Exactly solvable pieces for the SU(3) Heisenberg model on a five-coordinated tetragonal net, J = (1, 1, 2/3)

SU(3) spins, each with three colours, sit on an infinite five-coordinated tetragonal net. Its 3D cell has four sites (A1 to A4), and A4(1,0,0) is A4 shifted by (1,0,0) cells. Each cell's ten bonds form three symmetry classes:
class 1, J₁ = 1: A1–A2, A1–A3, A2–A4, A3–A4 (making squares)
class 2, J₂ = 1: A1–A4(1,0,0), A1–A4(0,0,−1), A2–A3(0,−1,0), A2–A3(−1,−1,−1) (making chains)
class 3, J₃ = 2/3: A1–A4(1,1,0), A2–A3(0,−1,−1) (making dimers)
H = Σ J Pᵢⱼ counts each bond once, and Pᵢⱼ swaps two sites' colours. Bound the ground-state energy per site, e.

Decimal bounds are rounded outwards (lower ones down, upper ones up). Gaps and percentages come from the printed numbers.

Let pₖ be the mean of ⟨P⟩ over class k. The classes have 1, 1 and 1/2 bonds per site, so e = p₁ + p₂ + (1/3)p₃. An operator inequality on a small piece, averaged over its symmetry copies, constrains p₁, p₂ and p₃ in any state. Minimizing e under such constraints gives a lower bound. A piece's sites are numbered as listed. The sum C of all swaps within a set equals Σ (column − row) over the boxes of its Young diagram, which has at most three rows, and subsets' diagrams combine by the Littlewood–Richardson rule. Diagrams are given by row lengths, in the order of the C terms.

Single bonds allow −1 ≤ p₁, p₂, p₃ ≤ 1, so e ≥ −7/3, with the optimum p = (−1, −1, −1).

Stars.
(a) On the four-arm star {A1, A2, A3, A4(1,0,0), A4(0,0,−1)}, P₁₂+P₁₃+P₁₄+P₁₅ = C(1…5) − C(2…5) has minimum −2, at [2,2,1] [2,2] (C = −2, 0) and [3,1,1] [3,1] (C = 0, 2), and next −1, at [4,1] [4] (C = 5, 6). Its bonds 1–2, 1–3 (class 1) and 1–4, 1–5 (class 2) give 2p₁ + 2p₂ ≥ −2, which the last optimum's −4 violates.
(b) On the five-arm star {A1, A2, A3, A4(1,0,0), A4(0,0,−1), A4(1,1,0)}, P₁₂+P₁₃+P₁₄+P₁₅+P₁₆ = C(1…6) − C(2…6) has minimum −2, at [3,2,1] [3,2] (C = 0, 2) and [4,1,1] [4,1] (C = 3, 5), and next −1, for example at [2³] [2,2,1] (C = −3, −2). Its bonds 1–2, 1–3 (class 1), 1–4, 1–5 (class 2) and 1–6 (class 3) give 2p₁ + 2p₂ + p₃ ≥ −2, which the last optimum's −5 violates.
By (a) and (b), e = (1/6)(2p₁ + 2p₂) + (1/3)(2p₁ + 2p₂ + p₃) ≥ −1/3 − 2/3 = −1, now at p = (0, −1, 0).

Complete multipartite pieces.
(c) On the square {A1, A4, A2, A3} (opposite corners first), P₁₃+P₁₄+P₂₃+P₂₄ = C(1…4) − C(3,4) − C(1,2) has minimum −2, at [2,1,1] [2] [1,1] (C = −2, 1, −1) and [2,2] [2] [2] (C = 0, 1, 1), up to swapping like groups of sites, and next 0, for example at [2,1,1] [1,1] [1,1] (C = −2, −1, −1). Its four bonds of class 1 give 4p₁ ≥ −2, which the last optimum's 0 satisfies.
They gain nothing, as p = (0, −1, 0) still satisfies the one inequality kept for these pieces.

Trial states give upper bounds.
A group of n sites, antisymmetrized in n colours, has P = −1 inside. Between groups of n and m sites with s colours in common, ⟨P⟩ = s/(nm).
Colour {A1, A3} with 1,2 and {A2, A4} with 1,3, and repeat in every cell. Then p₁ = (2 × (−1) + 2 × 1/4)/4 = −3/8, p₂ = 1/4 and p₃ = 1/4, so e ≤ −1/24 < −0.0416.
Colour {A1, A2, A3} with 1,2,3, {A4, A1(0,0,1), A3(0,0,1)} with 1,2,3, {A2(0,0,1), A3(−1,−1,0), A4(−1,−1,0)} with 1,2,3 and {A4(0,0,1), A1(0,0,2), A2(0,0,2)} with 1,2,3, and repeat by (1,1,2), (1,0,0) and (0,1,−1). Then p₁ = (5 × (−1) + 7 × 1/3)/12 = −2/9, p₂ = (3 × (−1) + 9 × 1/3)/12 = 0 and p₃ = 1/3, so e ≤ −1/9 < −0.1111.
Random colours have e = 7/9, and the second state gains 8/9 on that.

Each row keeps the pieces above it, except in the last column. Gaps run from the exact fractions above to the −1/9 of the second state, relative to that gain.
pieces added | inequalities kept for these pieces (the strongest for each left side) | e ≥ | gap | e ≥ from these and single bonds
single bonds | 6 | −2.3334 | 250% | −2.3334
stars | 13 | −1.0000 | 100% | −1.0000
complete multipartite pieces | 1 | −1.0000 | 100% | −1.8334
The last column also rests on:
  for complete multipartite pieces, e = p₂ + (1/3)p₃ + (1/4)(4p₁) ≥ −1 − 1/3 − 1/2 = −11/6
Of the inequalities kept in all rows together, eleven aren't printed above, as no bound in the table needs them.

So −1.0000 ≤ e ≤ −0.1111. The second state leaves slack 14/9 in (a) and 17/9 in (b). Multiplied by 1/6 and 1/3, that is 29% and 71% of the gap of 8/9. With e ≤ −1/9, the inequalities above force p₁ ≥ −0.500; p₂ ≤ 0.723.

With unweighted pieces alone, the bound depends on the number of colours as follows:
colours | inequalities that decide | e ≥
2 | 2p₁ + 2p₂ ≥ −1 (four-arm star); 2p₁ + 2p₂ + p₃ ≥ −1 (five-arm star) | −1/2
3 | 2p₁ + 2p₂ ≥ −2 (four-arm star); 2p₁ + 2p₂ + p₃ ≥ −2 (five-arm star) | −1
4 | 2p₁ + 2p₂ ≥ −3 (four-arm star); 2p₁ + 2p₂ + p₃ ≥ −3 (five-arm star) | −3/2
5 | p₁ ≥ −1 (bond); p₂ ≥ −1 (bond); 2p₁ + 2p₂ + p₃ ≥ −4 (five-arm star) | −2
6 or 8 | p₁ ≥ −1 (bond); p₂ ≥ −1 (bond); p₃ ≥ −1 (bond) | −7/3